Three-index conditions on a few orbitals: s-tetrazine (C₂H₂N₄) with C1–H1 at 2.2 Å, (12e, 10o)

The model geometry is planar D2h, with these bond lengths in Å: C1–N1, C1–N4, C2–N2, C2–N3 1.33; N1–N2, N3–N4 1.31; C1–H1, C2–H2 1.09. Angle: N2–N1–C1 117°. From there C1–H1 is set to 2.2 Å, the pieces moving rigidly. H is the Coulomb Hamiltonian of 12 electrons in the 10 natural orbitals of a ¹A₁ CASSCF/6-31G solution, with 15 inner orbitals (9 a₁, 6 b₂) kept full. This finite model is defined by its integrals in double precision, and its lower bounds say nothing about the continuum.

Orbitals (C2v labels; main atomic weights):
1 (b₂): nonbonding; N1/N4 2p 52%, N1/N4 2s 37%
2 (a₁): σ(C1–N1, C1–N4); N1/N4 2p 50%, N1/N4 2s 36%
3 (b₁): π(C–N, N–N); N2/N3 2p 38%, N1/N4 2p 31%, C2 2p 19%
4 (b₁): π(C–N); C1 2p 34%, C2 2p 29%, N1/N4 2p 22%
5 (a₂): π(N–N); N2/N3 2p 50%, N1/N4 2p 50%
6 (a₁): σ(C1–H1); H1 1s 48%, C1 2p 34%
7 (a₁): σ*(C1–H1); H1 1s 52%, C1 2p 29%
8 (a₂): π*(N–N); N1/N4 2p 50%, N2/N3 2p 50%
9 (b₁): π*(C–N); C1 2p 38%, C2 2p 30%, N1/N4 2p 19%
10 (b₁): π*(C–N, N–N); N2/N3 2p 34%, N1/N4 2p 28%, C2 2p 22%

The determinant Φ with occupations |2222220000⟩ lies at −294.1916 hartree. E is H's lowest singlet eigenvalue, in millihartree (mEh) from there, and −E will be called the correlation energy. On which orbitals must T1 and T2′ be imposed to mend the DQG lower bound?

Energy bounds are rounded outwards (lower ones down, upper ones up). The gaps and percentages that follow come from the printed numbers.

⟨H⟩ is linear in the one- and two-electron density matrices (the moments), so its minimum under conditions that every state obeys is a lower bound, here certified in interval arithmetic. The minimizing moments are called the optimum. With annihilators a, occupations n = a†a and their total N, ⟨B†B⟩ ≥ 0 for any linear combination B of monomials aa (D), a†a† (Q) or a†a (G). For aaa (T1) or a†aa (T2), the three-electron terms cancel in ⟨B†B + BB†⟩ ≥ 0. T2′ is ⟨B†B + CC†⟩ ≥ 0, where C is of type a†aa and B adds single annihilators to it. The moments are spin-invariant, and obey the sum rules ⟨X(N − 12)⟩ = ⟨XS_z⟩ = 0 for X = 1 or a†a.

Full CI (3,564 ¹A₁ functions) gives a state Ψ with the leading weights |2222220000⟩ 0.702, |2222202000⟩ 0.136, |2221120110⟩ 0.033, |2222020200⟩ 0.025, |2220220020⟩ 0.017, |2212120101⟩ 0.016 and occupations 1.994, 1.994, 1.944, 1.874, 1.864, 1.668, 0.338, 0.147, 0.122, 0.056. Ψ proves E ≤ −198.69 and is numerically exact, so a lower bound's gap to that is its own slack. DQG gives E ≥ −228.4 in 0.3 s, a gap of 29.71 mEh, or 15% of the correlation energy.

Restricted to k orbitals, T1 and T2′ are matrices with one row for each operator, or k(2k² − k + 1) spin-adapted rows. The DQG optimum, with (uncertified) occupations 1.986, 1.985, 1.932, 1.855, 1.858, 1.660, 0.349, 0.168, 0.139, 0.068, violates them by over 10⁻⁵ on 5 of the 45 pairs, 63 of the 120 triples and 182 of the 210 quadruples of orbitals. An eigenvalue is the least value of a condition's mean square over B with coefficients of norm 1. Each line below adds the conditions on one of the most violated sets to DQG, or on all sets of a size at once, as separate matrices.
orbitals | rows | lowest eigenvalue | E ≥ | DQG gap closed
{6,10} | 14 | −0.0050 | −228.4 | 0%
{3,10} | 14 | −0.0049 | −228.4 | 0%
{3,5,9} | 48 | −0.013 | −228.0 | 1.3%
{6,7,8} | 48 | −0.012 | −228.3 | 0.3%
{4,8,10} | 48 | −0.011 | −228.1 | 1.0%
{4,5,8,9} | 116 | −0.022 | −227.7 | 2.4%
{3,4,9,10} | 116 | −0.019 | −226.5 | 6.4%
{3,5,8,10} | 116 | −0.018 | −227.1 | 4.4%
{5,6,7,8} | 116 | −0.017 | −228.2 | 0.7%
all pairs | 630 | – | −228.3 | 0.3%
all triples | 5760 | – | −227.1 | 4.4%

Now grow the best of those quadruples, 3 [π(C–N, N–N)], 4 [π(C–N)], 9 [π*(C–N)] and 10 [π*(C–N, N–N)], by adding each time the orbital that exposes the lowest eigenvalue. The DQG optimum violates T1 on the set. Take B₁ = a₄↓a₄↑a₃↑, B₂ = a₁₀↓a₉↑a₄↑ and B₃ = a₉↓a₉↑a₃↑ (braces are anticommutators).
rounded mean of | Ψ | DQG
{B₁†, B₁} = n₃↑n₄↑n₄↓ + (1−n₃↑)(1−n₄↑)(1−n₄↓) = 1 − n₃↑ − n₄↑ − n₄↓ + n₃↑n₄↑ + n₃↑n₄↓ + n₄↑n₄↓ | 0.8854 | 0.8927
{B₂†, B₂} = n₄↑n₉↑n₁₀↓ + (1−n₄↑)(1−n₉↑)(1−n₁₀↓) | 0.0294 | 0.0315
{B₃†, B₃} = n₃↑n₉↑n₉↓ + (1−n₃↑)(1−n₉↑)(1−n₉↓) | 0.0390 | 0.0218
{B₁†, B₂} = −[n₄↑ + (1−n₄↑)]a†₃↑a†₄↓a₁₀↓a₉↑ = −a†₃↑a†₄↓a₁₀↓a₉↑ | 0.0708 | 0.0814
{B₁†, B₃} = [n₃↑ + (1−n₃↑)]a†₄↑a†₄↓a₉↓a₉↑ = a†₄↑a†₄↓a₉↓a₉↑ | −0.1442 | −0.1425
{B₂†, B₃} = [n₉↑ + (1−n₉↑)]a†₄↑a†₁₀↓a₉↓a₃↑ = a†₄↑a†₁₀↓a₉↓a₃↑ | −0.0239 | −0.0232
For B = B₁ + 2B₂ + 6B₃, the last column gives ⟨B†B + BB†⟩ = 0.8927 + 4×0.0315 + 36×0.0218 + 4×0.0814 − 12×0.1425 − 24×0.0232 = −0.1377, against 0.3862 in Ψ.
The DQG optimum violates T2′ on the set. Take B₁ = a†₃↓a₁₀↑a₉↑, B₂ = a†₁₀↓a₉↑a₃↑ and B₃ = a†₁₀↓a₁₀↑a₄↑.
rounded mean of | Ψ | DQG
{B₁†, B₁} = (1−n₃↓)n₉↑n₁₀↑ + n₃↓(1−n₉↑)(1−n₁₀↑) = n₃↓ − n₃↓n₉↑ − n₃↓n₁₀↑ + n₉↑n₁₀↑ | 0.9066 | 0.9222
{B₂†, B₂} = n₃↑n₉↑(1−n₁₀↓) + (1−n₃↑)(1−n₉↑)n₁₀↓ | 0.0578 | 0.0419
{B₃†, B₃} = n₄↑n₁₀↑(1−n₁₀↓) + (1−n₄↑)(1−n₁₀↑)n₁₀↓ | 0.0174 | 0.0070
{B₁†, B₂} = [n₉↑ + (1−n₉↑)]a†₁₀↑a†₁₀↓a₃↓a₃↑ = a†₁₀↑a†₁₀↓a₃↓a₃↑ | −0.0537 | −0.0299
{B₁†, B₃} = [n₁₀↑ + (1−n₁₀↑)]a†₉↑a†₁₀↓a₄↑a₃↓ = a†₉↑a†₁₀↓a₄↑a₃↓ | 0.0495 | 0.0693
{B₂†, B₃} = [(1−n₁₀↓) + n₁₀↓]a†₃↑a†₉↑a₁₀↑a₄↑ = a†₃↑a†₉↑a₁₀↑a₄↑ | −0.0143 | −0.0147
For B = B₁ − 3B₂ − 11B₃, the last column gives ⟨B†B + BB†⟩ = 0.9222 + 9×0.0419 + 121×0.0070 + 6×0.0299 − 22×0.0693 − 66×0.0147 = −0.1691, against 1.8216 in Ψ. With 116 rows on {3,4,9,10} (0.5 s), E ≥ −226.5: 6.4% of the DQG gap is closed.

Adding orbital 1, 2, 5, 6, 7 or 8 would expose an eigenvalue of −0.0010, −0.0018, −0.013, −0.0058, −0.0096 or −0.012, so 5 [π(N–N)] is next. The previous optimum violates T1 on the enlarged set. Take B₁ = a₉↑a₅↓a₅↑, B₂ = a₁₀↑a₄↓a₃↑ and B₃ = a₉↑a₄↓a₄↑, with {B₁†, B₂} = 0.
rounded mean of | Ψ | optimum
{B₁†, B₁} = n₅↑n₅↓n₉↑ + (1−n₅↑)(1−n₅↓)(1−n₉↑) = 1 − n₅↑ − n₅↓ − n₉↑ + n₅↑n₅↓ + n₅↑n₉↑ + n₅↓n₉↑ | 0.0685 | 0.0675
{B₂†, B₂} = n₃↑n₄↓n₁₀↑ + (1−n₃↑)(1−n₄↓)(1−n₁₀↑) | 0.0202 | 0.0193
{B₃†, B₃} = n₄↑n₄↓n₉↑ + (1−n₄↑)(1−n₄↓)(1−n₉↑) | 0.0076 | 0.0107
{B₁†, B₃} = [n₉↑ + (1−n₉↑)]a†₅↑a†₅↓a₄↓a₄↑ = a†₅↑a†₅↓a₄↓a₄↑ | 0.0123 | 0.0235
{B₂†, B₃} = [n₄↓ + (1−n₄↓)]a†₃↑a†₁₀↑a₉↑a₄↑ = a†₃↑a†₁₀↑a₉↑a₄↑ | −0.0059 | −0.0103
For B = B₁ − B₂ − 3B₃, the last column gives ⟨B†B + BB†⟩ = 0.0675 + 0.0193 + 9×0.0107 − 6×0.0235 − 6×0.0103 = −0.0197, against 0.0479 in Ψ.
The previous optimum violates T2′ on the enlarged set. Take B₁ = a†₃↓a₉↑a₅↑ and B₂ = a†₅↓a₉↑a₃↑.
rounded mean of | Ψ | optimum
{B₁†, B₁} = (1−n₃↓)n₅↑n₉↑ + n₃↓(1−n₅↑)(1−n₉↑) = n₃↓ − n₃↓n₅↑ − n₃↓n₉↑ + n₅↑n₉↑ | 0.039 | 0.030
{B₂†, B₂} = n₃↑(1−n₅↓)n₉↑ + (1−n₃↑)n₅↓(1−n₉↑) | 0.012 | 0.004
{B₁†, B₂} = −[n₉↑ + (1−n₉↑)]a†₅↑a†₅↓a₃↓a₃↑ = −a†₅↑a†₅↓a₃↓a₃↑ | −0.012 | −0.017
In the last column the cross term's size exceeds the Cauchy–Schwarz limit √(0.030×0.004) = 0.011. For B = B₁ + 2B₂, ⟨B†B + BB†⟩ = 0.030 + 4×0.004 − 4×0.017 = −0.022, against 0.039 in Ψ. With 230 rows on {3,4,5,9,10} (0.6 s), E ≥ −224.3: 14% of the DQG gap is closed.

Adding orbital 1, 2, 6, 7 or 8 would expose an eigenvalue of −0.0022, −0.0027, −0.0087, −0.010 or −0.021, so 8 [π*(N–N)] is next. The previous optimum violates T1 on the enlarged set. Take B₁ = a₁₀↓a₁₀↑a₅↑, B₂ = a₉↑a₈↓a₄↑ and B₃ = a₈↓a₈↑a₅↑, with {B₁†, B₂} = 0.
rounded mean of | Ψ | optimum
{B₁†, B₁} = n₅↑n₁₀↑n₁₀↓ + (1−n₅↑)(1−n₁₀↑)(1−n₁₀↓) = 1 − n₅↑ − n₁₀↑ − n₁₀↓ + n₅↑n₁₀↑ + n₅↑n₁₀↓ + n₁₀↑n₁₀↓ | 0.0581 | 0.0540
{B₂†, B₂} = n₄↑n₈↓n₉↑ + (1−n₄↑)(1−n₈↓)(1−n₉↑) | 0.0374 | 0.0395
{B₃†, B₃} = n₅↑n₈↑n₈↓ + (1−n₅↑)(1−n₈↑)(1−n₈↓) | 0.0082 | 0.0066
{B₁†, B₃} = [n₅↑ + (1−n₅↑)]a†₁₀↑a†₁₀↓a₈↓a₈↑ = a†₁₀↑a†₁₀↓a₈↓a₈↑ | 0.0112 | 0.0178
{B₂†, B₃} = −[n₈↓ + (1−n₈↓)]a†₄↑a†₉↑a₈↑a₅↑ = −a†₄↑a†₉↑a₈↑a₅↑ | 0.0081 | 0.0146
For B = B₁ + B₂ − 3B₃, the last column gives ⟨B†B + BB†⟩ = 0.0540 + 0.0395 + 9×0.0066 − 6×0.0178 − 6×0.0146 = −0.0415, against 0.0535 in Ψ.
The previous optimum violates T2′ on the enlarged set. Take B₁ = a†₈↓a₈↑a₅↑, B₂ = a†₈↓a₉↑a₄↑ and B₃ = a†₈↓a₁₀↑a₃↑.
rounded mean of | Ψ | optimum
{B₁†, B₁} = n₅↑n₈↑(1−n₈↓) + (1−n₅↑)(1−n₈↑)n₈↓ = n₈↓ + n₅↑n₈↑ − n₅↑n₈↓ − n₈↑n₈↓ | 0.0415 | 0.0389
{B₂†, B₂} = n₄↑(1−n₈↓)n₉↑ + (1−n₄↑)n₈↓(1−n₉↑) | 0.0129 | 0.0133
{B₃†, B₃} = n₃↑(1−n₈↓)n₁₀↑ + (1−n₃↑)n₈↓(1−n₁₀↑) | 0.0127 | 0.0125
{B₁†, B₂} = [(1−n₈↓) + n₈↓]a†₅↑a†₈↑a₉↑a₄↑ = a†₅↑a†₈↑a₉↑a₄↑ | −0.0081 | −0.0146
{B₁†, B₃} = [(1−n₈↓) + n₈↓]a†₅↑a†₈↑a₁₀↑a₃↑ = a†₅↑a†₈↑a₁₀↑a₃↑ | −0.0070 | −0.0071
{B₂†, B₃} = [(1−n₈↓) + n₈↓]a†₄↑a†₉↑a₁₀↑a₃↑ = a†₄↑a†₉↑a₁₀↑a₃↑ | −0.0059 | −0.0093
For B = B₁ + 2B₂ + 2B₃, the last column gives ⟨B†B + BB†⟩ = 0.0389 + 4×0.0133 + 4×0.0125 − 4×0.0146 − 4×0.0071 − 8×0.0093 = −0.0191, against 0.0363 in Ψ. With 402 rows on {3,4,5,8,9,10} (1.0 s), E ≥ −215.98: 42% of the DQG gap is closed.

Adding orbital 1, 2, 6 or 7 would expose an eigenvalue of −0.0047, −0.0047, −0.0078 or −0.011, so 7 [σ*(C1–H1)] is next. With 644 rows on {3,4,5,7,8,9,10} (1.3 s), E ≥ −215.42: 44% of the DQG gap is closed.

Adding orbital 1, 2 or 6 would expose an eigenvalue of −0.0060, −0.0057 or −0.037, so 6 [σ(C1–H1)] is next. With 968 rows on {3,4,5,6,7,8,9,10} (1.8 s), E ≥ −211.03: 58% of the DQG gap is closed.

Adding orbital 1 or 2 would expose an eigenvalue of −0.010 or −0.011, so 2 [σ(C1–N1, C1–N4)] is next. With 1,386 rows on {2,3,4,5,6,7,8,9,10} (5.0 s), E ≥ −206.33: 74% of the DQG gap is closed.

Orbital 1 [nonbonding] comes last. With 1,910 rows on {1,2,3,4,5,6,7,8,9,10} (10.0 s), E ≥ −200.86: 93% of the DQG gap is closed, and 2.17 mEh (1.1% of the correlation energy) is left.

Leaving one orbital out loses part of the full gain, from DQG to T1 and T2′ on all orbitals:
orbital | occupation in Ψ | E ≥ | share of the full gain lost
1 [nonbonding] | 1.994 | −206.33 | 20%
2 [σ(C1–N1, C1–N4)] | 1.994 | −207.95 | 26%
3 [π(C–N, N–N)] | 1.944 | −217.88 | 62%
4 [π(C–N)] | 1.874 | −218.24 | 63%
5 [π(N–N)] | 1.864 | −214.73 | 50%
6 [σ(C1–H1)] | 1.668 | −210.03 | 33%
7 [σ*(C1–H1)] | 0.338 | −209.99 | 33%
8 [π*(N–N)] | 0.147 | −214.53 | 50%
9 [π*(C–N)] | 0.122 | −218.35 | 64%
10 [π*(C–N, N–N)] | 0.056 | −217.56 | 61%

So 8 of the 10 orbitals, with 51% of the rows, bring 63% of what all 10 gain.